Dicke model of 5 qubits with a direct dipole coupling

N = 5 qubits with Pauli matrices X, Y, Z couple to an untruncated mode through q = a + a† and y = ΣXᵢ/√N. In units of a's quantum,
H = a†a + 0.75ΣZᵢ + qy − 0.25y².
Enclose the ground energy E over all spin sectors, and ⟨q²⟩.

Bounds are rounded outwards (lower ones down, upper ones up), and product states' energies are rounded up. Gaps come from the printed numbers.

With |A|² = A†A, a†a = |a − a†|²/4 + q²/4 − 1/2, so the commuting coordinates x = (q, y) have the potential xᵀKx/4, with K = [1, 2; 2, −1]. The qubits' splitting is Δ = 1.5. If their total spin were an oscillator (Holstein–Primakoff), the squared frequencies would be the eigenvalues of diag(1, 1.5)(K + diag(0, 1.5)), so z² − 1.75z − 5.25 = 0 and z ≈ −1.58, 3.33. A negative root means that ⟨X⟩ = 0 is unstable at large N, so there is no estimate. A product state with ⟨X⟩ = 0.95, and each mode in its best Gaussian state, gives E ≤ −6.8359. Ritz's method on 486 permutation-symmetric states about ⟨X⟩ = 0 gives E ≤ −6.8552, a gain of C ≈ 0.0193.

From below, subtract |A|²/4 for one operator A on each mode and each qubit, as if the ground state were a Gaussian in x.
For a: A = (a − a†) + 0.87q + 1.72y. Its commutator leaves (0.87 − 1)/2 = −0.065.
For a qubit: A = −icY + 2.24(X − y/√5) + (0.49q + 1.02y)/√5. Its own X has the weight 2.24 + (1.02 − 2.24)/5 = 1.996, so c = 1.5/1.996 ≈ 0.75150 makes the commutator supply 0.75Z. In the sum over the group, Σ(X − y/√N)² = N − y² and its cross terms cancel, so the group costs 5(c² + 2.24²)/4 ≤ 6.978.
Let W's rows be the linear forms in x that end each A. What is left of K is
K + diag(0, 2.24²) − WᵀW = [0.003, 0.0038; 0.0038, 0.0188].
That is positive semidefinite, with the nonzero pivots 0.0030, 0.014, so E ≥ −0.065 − 6.978 = −7.043.

With more digits, and with parts of W left out:
restriction | lower bound | gap/C | time
no x in the mode's A (adiabatic) | −7.338 | 25 | 20 ms
W diagonal | −7.606 | 39 | 20 ms
no q in the qubits' A | −7.121 | 14 | 10 ms
no y in the mode's A | −7.324 | 24 | 10 ms
no restriction | −7.0246 | 8.8 | 10 ms

Re-optimized squares give H + 0.05q² ≥ −6.2606 and H − 0.05q² ≥ −8.2007. Subtracting E ≤ −6.8552 and dividing shows 11.892 ≤ ⟨q²⟩ ≤ 26.91 in the ground state, where a's vacuum has 1.

With one thing changed, and C taken afresh in each row:
change | product state's ⟨X⟩ | its energy | oscillator estimate | E | gap/C
mode–qubit couplings × 0.25 | 0 | −4.0000 | −4.1376 | [−4.0881, −4.0857] | 0.028
× 0.5 | 0.553 | −4.062 | unstable | [−4.316, −4.275] | 0.19
× 0.75 | 0.871 | −4.984 | unstable | [−5.221, −5.042] | 3.1
× 1.5 | 0.988 | −12.7869 | unstable | [−12.9054, −12.7921] | 22
× 2 | 0.996 | −21.4174 | unstable | [−21.4951, −21.4192] | 42
each N × 4 | 0.953 | −27.272 | unstable | [−27.443, −27.289] | 9.1
each N × 20 | 0.954 | −136.272 | unstable | [−136.438, −136.288] | 9.4